Hydrogen in a lens-shaped cavity and an electric field

Hard paraboloids keep an electron to r + z < 3 and r − z < 4, with H = −½∇² − 1/r − z, in atomic units. Enclose E, the lowest level with L_z = 2, in the 3D continuum.

Bounds are rounded outwards (lower ones down, upper ones up), as are the least and greatest ratios before they are added. Gaps come from the printed numbers.

The cavity runs from z = −2 to 1.5, so the free atom gives E ≥ −1/18 − 1.5.

With ξ = r + z, η = r − z and ψ = (x + iy)² f(ξ)g(η), r(H − ε)ψ/ψ = α(ξ) + β(η) − 1, where
  αf = −ξf″ − 3f′ + (−0.25ξ² − ½εξ)f,
  βg = −ηg″ − 3g′ + (0.25η² − ½εη)g.
For positive f and g that vanish at the wall, min α + min β ≥ 1 proves E ≥ ε, and max α + max β ≤ 1 proves E ≤ ε, since (H − ε)ψ/ψ then has one sign (Barta). Put ξ = 3t in f and η = 4t in g, with derivatives in t from now on. When a quotient's numerator and denominator are expanded in t^j(1 − t)^(n − j), it is a weighted mean of the ratios of their coefficients.

At ε = 1.9:
  αf = −(1/3)t f″ − f′ − (2.85t + 2.25t²)f, and a finite α needs f″(1) = −3f′(1),
  f = (1 − t)(8 + 4t − 2t² − 7t³ + 3t⁴) = 8 − 4t − 6t² − 5t³ + 10t⁴ − 3t⁵,
  α = (4 − 2.8t + 15.6t² − 38.3t³ + 24.45t⁴ + 7.2t⁵ − 6.75t⁶)/(8 + 4t − 2t² − 7t³ + 3t⁴),
  with ratios 4/8 ≈ 0.500, 21.2/52 ≈ 0.408, 61.6/138 ≈ 0.446, 76.1/185 ≈ 0.411, 35.15/130 ≈ 0.270, 13.6/45 ≈ 0.302, 3.4/6 ≈ 0.567.
  βg = −0.25t g″ − 0.75g′ − (3.8t − 4t²)g, and a finite β needs g″(1) = −3g′(1),
  g = (1 − t)(6 − t − 9t² + 8t³ − 2t⁴) = 6 − 7t − 8t² + 17t³ − 10t⁴ + 2t⁵,
  β = (5.25 − 1.55t − 14.7t² + 47.7t³ − 66.4t⁴ + 39.6t⁵ − 8t⁶)/(6 − t − 9t² + 8t³ − 2t⁴),
  with ratios 5.25/6 ≈ 0.875, 29.95/35 ≈ 0.856, 56.3/76 ≈ 0.741, 78.4/82 ≈ 0.956, 51.75/48 ≈ 1.078, 14.85/15 ≈ 0.990, 1.9/2 ≈ 0.950.
Since 0.27 + 0.74 > 1, E ≥ 1.9.

At ε = 2.3:
  3αf = −t f″ − 3f′ − (10.35t + 6.75t²)f,
  f = (1 − t)(7 + 6t − 2t² − 9t³ + 4t⁴) = 7 − t − 8t² − 7t³ + 13t⁴ − 4t⁵,
  α = (3 − 5.45t + 62.65t² − 159.8t³ + 106.65t⁴ + 19.35t⁵ − 27t⁶)/[3(7 + 6t − 2t² − 9t³ + 4t⁴)],
  with ratios 3/21 ≈ 0.143, 12.55/144 ≈ 0.087, 80.4/399 ≈ 0.202, 96.3/549 ≈ 0.175, −6.35/390 ≈ −0.016, −5.4/135 ≈ −0.040, −0.6/18 ≈ −0.033.
  βg = −0.25t g″ − 0.75g′ − (4.6t − 4t²)g,
  g = (1 − t)(5 + t − 9t² + 6t³ − t⁴) = 5 − 4t − 10t² + 15t³ − 7t⁴ + t⁵,
  β = (3 − 17.85t² + 54.15t³ − 63.6t⁴ + 28.6t⁵ − 4t⁶)/(5 + t − 9t² + 6t³ − t⁴),
  with ratios 3/5 ≈ 0.600, 18/31 ≈ 0.581, 27.15/71 ≈ 0.382, 42.75/80 ≈ 0.534, 36.75/48 ≈ 0.766, 10.45/15 ≈ 0.697, 0.3/2 ≈ 0.150.
Since 0.21 + 0.77 < 1, E ≤ 2.3.

Polynomials fitted to flatten α and β do better, and are checked exactly. Numerical solutions guide the fits and each ε. The ranges are taken at ε ≈ E, and gaps are relative to the rise 2.13 above the free level. Degree 2 gave no enclosure.
degree | range of α | range of β | lower | upper | relative gap | seconds
3 | 0.77 | 0.94 | 1.8 | 3.5 | 0.80 | 0.2
4 | 0.38 | 0.41 | 1.83 | 2.35 | 0.24 | 0.09
6 | 0.011 | 0.022 | 2.065 | 2.087 | 0.010 | 0.1
8 | 8.2e-5 | 2.4e-4 | 2.07600 | 2.07621 | 9.9e-5 | 0.1
11 | 3.2e-7 | 1.1e-6 | 2.07610359 | 2.07610453 | 4.4e-7 | 0.2
15 | 2.6e-11 | 4.3e-10 | 2.07610406180 | 2.07610406211 | 1.5e-10 | 0.2
α and β approach the separation constants 0.2599 and 0.7401 (uncertified).

Varying the coefficient of z:
coefficient of z | lower | upper
1 | 1.431251 | 1.431252
0 | 1.840314 | 1.840315
−1 | 2.076104 | 2.076105
−2 | 2.133334 | 2.133335
E is concave in that coefficient, so at −1 the chords give −0.24 ≤ ⟨z⟩ ≤ −0.05.